The one-dimensional soft-Coulomb model of [He–Li–H–H]³⁺

Four electrons on a continuous line repel by w(r) = 1/√(r² + 1), in atomic units. Fixed nuclei of charges 2, 3, 1 and 1 at x = −4.5, −1.5, 2.5 and 4.5 attract each with v(x) = −2/√((x + 4.5)² + 1) − 3/√((x + 1.5)² + 1) − 1/√((x − 2.5)² + 1) − 1/√((x − 4.5)² + 1). E is the lowest singlet, and E′ the lowest triplet. Nuclear repulsion is not included.

Bounds, including those on v, orbital energies and Onsager's cost, are rounded outwards (lower ones down, upper ones up). Gaps and the percentage recovered come from the printed numbers.

Cutting the line at ±11 with Neumann conditions can only lower E, and v ≥ −0.757 outside. With one, two, three or four electrons out there, their repulsion dropped and the rest bounded as below, the energy is at least −8.102 − 0.757 = −8.859, −6.139 − 2 × 0.757 = −7.653, −3.432 − 3 × 0.757 = −5.703 or −4 × 0.757 = −3.028. So a lower bound for |x| < 11 holds on the whole line, up to −8.859.

At the nuclei, v(−4.5) = −2 − 3/√10 − 1/√50 − 1/√82 = −3.201, v(−1.5) = −2/√10 − 3 − 1/√17 − 1/√37 = −4.039, v(2.5) = −2/√50 − 3/√17 − 1 − 1/√5 = −2.458 and v(4.5) = −2/√82 − 3/√37 − 1/√5 − 1 = −2.161. Inside the cuts, orbitals 1 to 5 have energies of at least −3.432, −2.809, −2.365, −2.163, −1.858. Dropping w gives E ≥ −2 × 3.432 − 2 × 2.809 = −12.482.

Onsager: w is positive definite, so the four electrons with countercharges 1.1, 1.7, 0.6 and 0.2 at −4.5, −1.5, 2.5 and 4.5 have energy ≥ 0, self-terms included. In place of their repulsion, v becomes −0.9/√((x + 4.5)² + 1) − 1.3/√((x + 1.5)² + 1) − 0.4/√((x − 2.5)² + 1) − 0.8/√((x − 4.5)² + 1), at a cost of ½(4 + 1.1² + 1.7² + 0.6² + 0.2²)w(0) + 0.12w(2) + 1.87w(3) + 1.02w(4) + 0.34w(6) + 0.66w(7) + 0.22w(9) ≤ 5.316. The new levels inside the cuts give E ≥ −2 × 1.473 − 2 × 1.153 − 5.316 = −10.568, recovering 68% of w's effect (about 2.80).

A preliminary trial state gives E ≤ −9.67. Bazley's inequality w ≥ P[P(w + c)⁻¹P]⁻¹P − c holds for any projection P and shift c > 0. If P keeps the orbital products with energy under the cutoff −9.67 + 6c, all others stay at or above −9.67, and a finite matrix gives the bound. Projected singly, the pairs in the orbitals (1,1,2,2), even or odd under exchange, would trade means for harmonic means:
pair | number | ⟨w⟩ | 1/⟨1/(w + 0.1)⟩ − 0.1
(1,1) even | 1 | 0.763 | 0.706
(1,2) odd | 3 | 0.496 − 0.069 ≈ 0.427 | 0.388
(1,2) even | 1 | 0.496 + 0.069 ≈ 0.565 | 0.478
(2,2) even | 1 | 0.630 | 0.514
First order is about −12.482 + 0.763 + 3 × 0.427 + 0.565 + 0.630 ≈ −9.243. The cutoff −9.07 keeps 145 singlets and gives −9.692. The best trial state's main configurations in the first eight orbitals have these uncertified weights.
orbitals | energy | in that matrix's lowest state | in the best trial state
(1,1,2,4) | −2 × 3.432 − 2.809 − 2.163 = −11.836 | 0.5980 | 0.5958
(1,1,2,3) | −2 × 3.432 − 2.809 − 2.365 = −12.038 | 0.1536 | 0.1534
(1,1,2,5) | −2 × 3.432 − 2.809 − 1.858 = −11.531 | 0.0693 | 0.0684
(1,1,3,3) | −2 × 3.432 − 2 × 2.365 = −11.594 | 0.0365 | 0.0364
(1,1,4,4) | −2 × 3.432 − 2 × 2.163 = −11.190 | 0.0325 | 0.0329
(1,1,2,2) | −2 × 3.432 − 2 × 2.809 = −12.482 | 0.0300 | 0.0303
(1,1,3,4) | −2 × 3.432 − 2.365 − 2.163 = −11.392 | 0.0201 | 0.0197
all others | – | 0.0600 | 0.0631

Rayleigh–Ritz with walls at ±11 gives upper bounds, and gaps are relative to w's effect, 2.80.
c | cutoff | Neumann states | lower | upper | gap | time
0.1 | −9.07 | 145 | −9.692 | −9.679 | 0.46% | 0.14 s
0.3 | −7.87 | 456 | −9.6848 | −9.6808 | 0.14% | 0.36 s
0.5 | −6.67 | 1130 | −9.6829 | −9.6812 | 0.061% | 1.4 s
With fewer states, Neumann cuts at ±6 give −9.776 inside but only −10.141 outside, and walls there give −9.593. Neumann cuts at ±8 give −9.686 inside and −9.283 outside, and walls there give −9.680. Altogether −9.6829 ≤ E ≤ −9.6812.

The same method encloses the other state.
state | bound without w (inside the cuts) | main orbitals and weight | lower | upper | minus E
lowest triplet | −12.038 | (1,1,2,4), 54% | −9.6800 | −9.6783 | [0.0012, 0.0046]

Moving the four nuclei gives:
spacings | nuclear repulsion | that plus E | E′ − E (≥ 0 by Lieb–Mattis)
2, 3, 1 | 5.7877 | [−5.2792, −5.2774] | [0.0567, 0.0632]
2.5, 3.5, 1.5 | 4.7887 | [−5.4970, −5.4929] | [0.0096, 0.0179]
3, 4, 2 | 4.06909 | [−5.6139, −5.6121] | [0.0012, 0.0046]
3.5, 4.5, 2.5 | 3.5325 | [−5.6808, −5.6766] | [0, 0.0049]
4.5, 5.5, 3.5 | 2.7910 | [−5.7425, −5.7346] | [0, 0.0079]
The total falls at each step outwards.